The quadrupole moment Θ_xx of H₂BCN from energy bounds alone

H₂BCN is planar (yz), with B–C–N in that order along the twofold axis z. It has B–H = 1.20 Å, B–C = 1.53 Å, C–N = 1.16 Å and ∠HBC = 119°. Ĥ is the Coulomb Hamiltonian of 8 electrons (12 more are frozen) in 9 orbitals: 1b₂² 7a₁² 1b₁² 2b₂² of Hartree–Fock (RHF) in cc-pVDZ, and the lowest 5 of the 7 virtual combinations closest to the STO-3G space. Its rounded integrals define a finite-basis problem, not the continuum one. Energies are in mEh, with totals counted from E(RHF) = −118.152 Eh. The Fock levels are 1b₂ −563 (40% on B), 7a₁ −561 (64% on N), 1b₁ −487 (50% on C), 2b₂ −469 (48% on N), 2b₁ 110 (74% on B), 3b₂ 286 (49% on C), 3b₁ 383 (45% on C), 8a₁ 545 (50% on B) and 9a₁ 606 (53% on B). Percentages are uncertified weights of orbitals on sets of like atoms and, below, of vectors in excitations i → a of the RHF determinant (only the largest are listed).

ψ is the lowest of 1386 ¹A₁ states (in C₂v), and A is the quadrupole moment Θ_xx, ½Σq(3x² − r²) over all charges q, about the centre of nuclear charge (in ea₀²). Operators are projected on these states. Enclose ⟨A⟩ in ψ from the concavity of the lowest energy of Ĥ + λA, using a sharp floor under the second level and these trial states, found anew at each λ in fixed orbitals: configuration interaction truncated by excitation rank. Bounds are rounded outwards. Widths are taken from the printed bounds; other table entries, intermediate steps and diagnostics use unrounded values.

As exceptions, the worked example's bounds on ⟨A⟩, its δ, each λ* and ratios quoted in the text come from the printed numbers. The Ritz bound U is rounded up, and Temple's L down.

Shell by shell, RHF gives −25.198 (nuclei and frozen electrons) + 2×5.234 (1b₂) + 2×4.646 (7a₁) + 2×0.130 (1b₁) + 2×3.654 (2b₂) ≈ 2.13. A's spectrum lies between A₋ = −18.9 and A₊ = 20.6. With ψ as a trial state, the lowest ¹A₁ level of Ĥ + λ(A − 2.1) obeys E₀(λ) ≤ E₀(0) + λ(⟨A⟩ − 2.1). So ⟨A⟩ is enclosed by a Ritz bound U ≥ E₀(0) and Temple's L = E − σ²/(β − E) ≤ E₀(±λ), where E and σ are a trial state's mean energy and spread. β is the second level (at λ = 0, 71% 1b₁ → 2b₁) rounded down, and is proved by an untimed Cholesky factorization after lifting the lowest state. λ is in mEh per ea₀².

CISDT (280 functions) has U = −80.2. At λ = 20, L = −84.51 − 80.956²/(265 + 84.51) ≈ −103.3, so ⟨A⟩ ≥ 2.1 + (−103.3 + 80.2)/20 ≈ 0.9. At λ = −50, L = −123.79 − 73.267²/(137 + 123.79) ≈ −144.4, so ⟨A⟩ ≤ 2.1 + (−80.2 + 144.4)/50 ≈ 3.4.
λ | E | σ | β | L | ⟨A⟩
−200 | −924.9 | 272 | −748 | −1342.7 | ≤ 8.5
−100 | −237.3 | 69.5 | −76 | −267.3 | ≤ 4.0
−50 | −123.8 | 73.3 | 137 | −144.4 | ≤ 3.4
−20 | −88.9 | 81.6 | 223 | −110.3 | ≤ 3.7
−10 | −83.0 | 83.0 | 242 | −104.2 | ≤ 4.5
0 | −80.2 | 83.2 | 256 | −100.9 | –
5 | −80.0 | 83.0 | 261 | −100.3 | ≥ −2.0
10 | −80.6 | 82.5 | 264 | −100.5 | ≥ 0.0
20 | −84.5 | 81.0 | 265 | −103.3 | ≥ 0.9
50 | −119.7 | 74.5 | 102 | −144.8 | ≥ 0.8
100 | −387.6 | 182 | −282 | −699.8 | ≥ −4.1

Summed over excited states, the uncertified curvature −E₀″(0) is χ = 2×1.03²/560 (41% 1b₂ → 3b₂) + 2×2.13²/709 (28% 1b₁ → 3b₁) + 2×1.04²/752 (29% 1b₂ 1b₁ → 2b₁ 3b₂) + 2×1.12²/895 (60% 7a₁ → 9a₁) + … ≈ 0.0314. If the uncertainty δ = U − L(0) = 20.7 and χ stayed constant, ±λ would give a width of 2δ/λ + χλ, which is least, 2.3, at λ* = √(41.4/0.0314) ≈ 36. Of the actual 2.5, rounding aside, about 46% comes from the errors of L, 43% from curvature and the rest from the error of U. Upper bounds E cannot replace L: doing so at λ = ±0.2 would claim [2.2172, 2.2236], and miss the true 2.2263.

For each trial space, trying round λ in a range set by λ*, the excitation gap and A's spread, and with the width in units of 0.0962, the distance from RHF's 2.1301 to the uncertified true 2.2263:
trial | dimension | ms each | δ | λ* | best λ tried | lower | upper | width
RHF | 1 | <0.1 | 430 | 170 | 20, −50 | A₋ | A₊ | 410
CISD | 68 | 0.5 | 24 | 39 | ±20 | 0.6 | 4.2 | 37
CISDT | 280 | 5 | 21 | 36 | 20, −50 | 0.9 | 3.4 | 26
CISDTQ | 726 | 49 | 0.40 | 5.0 | ±5 | 2.07 | 2.40 | 3.4
CISDTQ5 | 1128 | 180 | 0.17 | 3.3 | ±5 | 2.11 | 2.34 | 2.4
CISDTQ56 | 1339 | 350 | 0.0012 | 0.28 | ±0.2 | 2.217 | 2.236 | 0.20

From CISDT to CISDTQ56, δ shrinks 18000-fold and the width 130-fold. The RHF value, 2.1301, is first excluded by CISDTQ56, and that proves that correlation in this space raises ⟨A⟩ by 0.086 to 0.106 ea₀². ⟨A⟩ is positive, as CISD is the first to prove. Of the uncertified shift, 0.0962, changes of occupation (chiefly 1b₁ −0.066, 2b₂ −0.047, 2b₁ +0.030, 3b₂ +0.058 and 3b₁ +0.038) supply 0.0062. The other 0.0900 is off-diagonal, A_pq times the density matrix, with its largest terms from 1b₂–2b₂ (2×2.01×0.0197 ≈ 0.079), 1b₁–3b₁ (2×1.51×0.0226 ≈ 0.068) and 1b₂–3b₂ (2×1.89×(−0.0108) ≈ −0.041).

Varying C–N, with new orbitals but λ kept near its best value above, CISDTQ56 gives:
C–N | RHF value | β − U | δ | λ | lower | upper
1.00 Å | 2.435 | 416 | 0.00023 | ±0.1 | 2.4906 | 2.4979
1.16 Å | 2.13 | 340 | 0.0012 | ±0.2 | 2.217 | 2.236
1.40 Å | 1.508 | 245 | 0.011 | ±1 | 1.720 | 1.784
1.60 Å | 0.849 | 174 | 0.057 | ±1 | 1.28 | 1.46
1.90 Å | 0.012 | 95 | 0.27 | ±1 | 0.69 | 1.30

So ⟨A⟩ falls at each step up to 1.60 Å.